Cluster expansion of a lattice gas on the three-layer fcc(100) film: how to share the energy among clusters

The infinite three-layer fcc(100) film consists of the integer points (x, y, z) with x + y + z even and z = 0, 2 (type A) or 1 (type B), with metric R² = x² + y² + z². Each site has an occupation n = 0 or 1, and H = Σ V nᵢnⱼ + Σ W nᵢnⱼnₖ − Σ μ nᵢ, counting each pair once, with couplings labelled by symmetry class. W acts on every image of the equilateral triangle (0,0,0), (1,0,1), (0,1,1) (8/3 per site).

class | R² | example | pairs per site
1 | 2 | (0,0,0) to (1,0,1), A–B | 8/3
1′ | 2 | (0,0,0) to (1,1,0), A–A | 4/3
1″ | 2 | (1,0,1) to (0,1,1), B–B | 2/3

Bound the ground-state energy per site, E₀, for (V₁, V₁′, V₁″, W, μ) = (−4, −1, 2, 2, 2), (5, 1, 4, 2, 40) and (−6, 1, 1, 3, 17).

With spatial averages θ = ⟨n⟩, P = ⟨nᵢnⱼ⟩ and T = ⟨nᵢnⱼnₖ⟩, the energy per site is E = (8/3)V₁P₁ + (4/3)V₁′P₁′ + (2/3)V₁″P₁″ + (8/3)WT − (2/3)μθ_A − (1/3)μθ_B. If a cluster's energy ε averages to E over its symmetry images, then E₀ ≥ min ε. Equal shares divide each coefficient by the number of such terms in the cluster. Optimized shares, from a linear program, move weight between terms that are congruent under the lattice's symmetries. Consistent marginals also allow differences of congruent products that are not in H, which average to zero too. Every bound is checked exactly on all states. The clusters need not be nested, and a site's letter also stands for its value.

sites | cluster | terms in θ_A, θ_B, P₁, P₁′, P₁″, T | states up to symmetry
6 | a (0,0,0), b (1,1,0), c (1,0,1), d (0,1,1), e (0,0,2), f (1,1,2) | 4, 2, 8, 2, 1, 4 | 21
9 | a (1,−1,0), b (0,0,0), c (2,0,0), d (1,1,0), e (0,−1,1), f (2,−1,1), g (1,0,1), k (0,1,1), l (2,1,1) | 4, 5, 12, 4, 4, 8 | 102
10 | a (0,0,0), b (1,1,0), c (0,−1,1), d (−1,0,1), e (1,0,1), f (0,1,1), g (2,1,1), k (1,2,1), l (0,0,2), m (1,1,2) | 4, 6, 16, 2, 7, 16 | 204
13 | a (1,−1,0), b (0,0,0), c (2,0,0), d (1,1,0), e (0,−1,1), f (2,−1,1), g (1,0,1), k (0,1,1), l (2,1,1), m (1,−1,2), o (0,0,2), p (2,0,2), r (1,1,2) | 8, 5, 24, 8, 4, 16 | 708

The 6-site cluster can be checked by hand. The table below lists its states up to symmetry, with their sums of the terms in θ_A, θ_B, P₁, P₁′, P₁″, T, and their energies.
For (−4, −1, 2, 2, 2), equal shares for (θ_A, θ_B, P₁, P₁′, P₁″, T) are (−1/3, −1/3, −4/3, −2/3, 4/3, 4/3), which gives ε₁ ≥ −25/3.
For (5, 1, 4, 2, 40), equal shares are (−20/3, −20/3, 5/3, 2/3, 8/3, 4/3), which gives ε₂ ≥ −76/3.
For (−6, 1, 1, 3, 17), equal shares are (−17/6, −17/6, −2, 2/3, 2/3, 2), which gives ε₃ ≥ −23.

abcdef | sums of its terms | 3ε₁ | 3ε₂ | 6ε₃
000000 | 0, 0, 0, 0, 0, 0 | 0 | 0 | 0
000001 | 1, 0, 0, 0, 0, 0 | −1 | −20 | −17
000011 | 2, 0, 0, 1, 0, 0 | −4 | −38 | −30
000100 | 0, 1, 0, 0, 0, 0 | −1 | −20 | −17
000101 | 1, 1, 1, 0, 0, 0 | −6 | −35 | −46
000111 | 2, 1, 2, 1, 0, 0 | −13 | −48 | −71
001100 | 0, 2, 0, 0, 1, 0 | 2 | −32 | −30
001101 | 1, 2, 2, 0, 1, 1 | −3 | −38 | −59
001111 | 2, 2, 4, 1, 1, 2 | −10 | −42 | −84
010001 | 2, 0, 0, 0, 0, 0 | −2 | −40 | −34
010010 | 2, 0, 0, 0, 0, 0 | −2 | −40 | −34
010011 | 3, 0, 0, 1, 0, 0 | −5 | −58 | −47
010101 | 2, 1, 2, 0, 0, 0 | −11 | −50 | −75
010110 | 2, 1, 2, 0, 0, 0 | −11 | −50 | −75
010111 | 3, 1, 3, 1, 0, 0 | −18 | −63 | −100
011101 | 2, 2, 4, 0, 1, 2 | −8 | −44 | −88
011110 | 2, 2, 4, 0, 1, 2 | −8 | −44 | −88
011111 | 3, 2, 6, 1, 1, 3 | −15 | −48 | −113
110011 | 4, 0, 0, 2, 0, 0 | −8 | −76 | −60
110111 | 4, 1, 4, 2, 0, 0 | −25 | −76 | −125
111111 | 4, 2, 8, 2, 1, 4 | −22 | −52 | −138

For (−4, −1, 2, 2, 2), take vacancies only where 2x + z ≡ 1 mod 4 (6-site cell). Its moments (θ_A, θ_B, P₁, P₁′, P₁″, T) are (1, 1/2, 1/2, 1, 0, 0), so E₀ ≤ −25/3. The table gives a lowest state of each cluster under equal shares, and its lower bounds. Gaps, in brackets, are relative to the ordering energy (a uniformly random configuration’s energy minus this one’s), −3 + 25/3 = 16/3. Consistent marginals gain nothing over optimized shares on these clusters. An entry “same” repeats the bound to its left.

sites | lowest state | equal | optimized
6 | 110111 | −25/3 | same
9 | 111111011 | −464/45 (37%) | −25/3
10 | 1101100111 | −25/3 | same
13 | 1111110111111 | −464/45 (37%) | −25/3

So E₀ = −25/3. On 9 sites equal shares pick 111111011, which, averaged over the cluster's symmetries, gives ⟨ag⟩ = 0 but ⟨ae⟩ = 1, although these are congruent.

For (5, 1, 4, 2, 40), take particles on type A and vacancies on type B. Its moments are (1, 0, 0, 1, 0, 0), so E₀ ≤ −76/3. Gaps, in brackets, are relative to the ordering energy, −15 + 76/3 = 31/3. Consistent marginals gain nothing over optimized shares on these clusters.

sites | lowest state | equal | optimized
6 | 110011 | −76/3 | same
9 | 111111011 | −244/9 (17%) | −76/3
10 | 1101000111 | −238/9 (11%) | −76/3
13 | 1111110111111 | −244/9 (17%) | −76/3

So E₀ = −76/3.

For (−6, 1, 1, 3, 17), take the full lattice. Its moments are (1, 1, 1, 1, 1, 1), so E₀ ≤ −23. Gaps, in brackets, are relative to the ordering energy, −11 + 23 = 12. Consistent marginals gain nothing over optimized shares on these clusters.

sites | lowest state | equal | optimized
6 | 111111 | −23 | same
9 | 111111011 | −126/5 (18%) | −23
10 | 1111111111 | −23 | same
13 | 1111110111111 | −126/5 (18%) | −23

So E₀ = −23.

The linear programs for the two largest clusters took 0.09 s on 10 sites and 0.2 s on 13 sites.